Partition function of an Ising ferromagnet on a preferential-attachment graph

Spins σ = ±1 on sites a to m have H = −ΣJσσ′ over 22 bonds.
J = 1: ac, ah, bc, bd, ck, cm
J = 2: ai, aj, bg, bj, bk, bm, cd, ce, ci
J = 3: af, al, be, bf, cg, ch, cl
Bound ln Z at kT = 3.

Bounds are rounded outwards (lower ones down, upper ones up), and the gaps between them come from the printed numbers.

As a trial state, keep only the tree af, aj, al, be, bf, bk, bm, cd, cg, ch, ci, cl. Correlations multiply along it, with t₁ = tanh(1/3) = 0.3215, t₂ = tanh(2/3) = 0.5828 and t₃ = tanh(1) = 0.7616, so the other bonds' J⟨σσ⟩ are: ac via l, t₃²; ah via lc, t₃³; ai via lc, 2t₂t₃²; bc via fal, t₃⁴; bd via falc, t₂t₃⁴; bg via falc, 2t₃⁵; bj via fa, 2t₂t₃²; ce via lafb, 2t₃⁵; ck via lafb, t₂t₃⁴; cm via lafb, t₂t₃⁴. Gibbs–Bogoliubov adds (t₃² + 4t₂t₃² + t₃³ + t₃⁴ + 3t₂t₃⁴ + 4t₃⁵)/T to 13 ln 2 + 7 ln cosh(1) + 5 ln cosh(2/3), so ln Z ≥ 14.525. Retuning the tree's correlations gives 16.346, with ci moving most, to 0.87.

If a random tree contains each bond with probability ρ, then H is the mean of tree models with couplings J/ρ, and convexity bounds ln Z from above. With the two trees
af, ai, bc, be, bf, bj, bk, cd, cg, ch, cl, cm
ac, af, ah, aj, al, bd, be, bg, bm, ce, ci, ck
equally likely, ln Z ≤ 13 ln 2 + 3 ln cosh(2/3) + 2 ln cosh(1) + (9/2) ln cosh(4/3) + (5/2) ln cosh(2) ≤ 16.997. Weighting all spanning trees by Π|J| makes ρ = |J| times the effective resistance: it runs from about 0.14 on bc to about 0.78 on ch. The unrounded values give 16.779.

Any n sites can hold Σρ ≤ n − 1, and within that limit the best ρ evens out |J|/ρ. Taking the densest part each time, and then contracting it, gives the bonds among a, b, c, e, f, g, h, i, j, l, with Σ|J| = 36 for nine tree bonds; then the rest, with Σ|J| = 9 for three tree bonds. So ln Z ≤ 13 ln 2 + 9 ln cosh(4/3) + 3 ln cosh(1) ≤ 16.679, whatever the signs.

Splitting Z by the relative signs of some spins merges them into one, which feels the sum of their fields. Each line bounds one branch's ln Z with its own best ρ, after any constant ΣJσσ′/T among the merged spins.
b = c: field a + 3d + 5e + 3f + 5g + 3h + 2i + 2j + 3k + 3l + 3m; 1/3 + 12 ln 2 + 2 ln cosh(5/3) + 3 ln cosh(13/9) + 3 ln cosh(4/3) + 3 ln cosh(1) ≤ 16.508
b = −c: field −a − d + e + 3f − g − 3h − 2i + 2j + k − 3l + m; −1/3 + 12 ln 2 + 3 ln cosh(13/9) + 3 ln cosh(4/3) + 5 ln cosh(1/3) ≤ 12.796
b = c = a: field 3d + 5e + 6f + 5g + 4h + 4i + 4j + 3k + 6l + 3m; 2/3 + 11 ln 2 + 2 ln cosh(2) + 2 ln cosh(5/3) + 3 ln cosh(4/3) + 3 ln cosh(1) ≤ 16.382
b = c = −a: field 3d + 5e + 5g + 2h + 3k + 3m; 11 ln 2 + 2 ln cosh(5/3) + 3 ln cosh(1) + ln cosh(2/3) ≤ 11.151
b = −c = a: field −d + e + 6f − g − 2h + 4j + k + m; −2/3 + 11 ln 2 + ln cosh(2) + ln cosh(4/3) + ln cosh(2/3) + 5 ln cosh(1/3) ≤ 9.471
b = −c = −a: field −d + e − g − 4h − 4i + k − 6l + m; 11 ln 2 + ln cosh(2) + 2 ln cosh(4/3) + 5 ln cosh(1/3) ≤ 10.638
The table sums Z over the branches, giving each its own retuned tree for the lower bound. The spins are picked greedily for the upper bound, in an untimed search. Gaps are relative to ln Z − 13 ln 2, which by enumeration is 7.380.
spins merged | ln Z ≥ | ln Z ≤ | gap | time
bc | 16.385 | 16.533 | 2.0% | 0.09 s
bca | 16.391 | 16.392 | 0.014% | 0.02 s

Of eight rings of 3 bonds, none is frustrated; of 16 rings of 4 bonds, none is frustrated. Enumeration gives the levels −45 (×2), −39 (×6), −37 (×6), −35 (×4), … and ln Z = 16.391. Bethe's choice ρ = 1 gives 14.242, which the bounds already show to be too low. At other temperatures, without branching, ln Z is bounded as follows.
T | tree ≥ | exact | reweighted ≤
12 | 9.30 | 9.41 | 9.60
6 | 10.56 | 10.78 | 11.24
3/2 | 30.76 | 30.77 | 30.80
3/4 | 60.69 | 60.69 | 60.70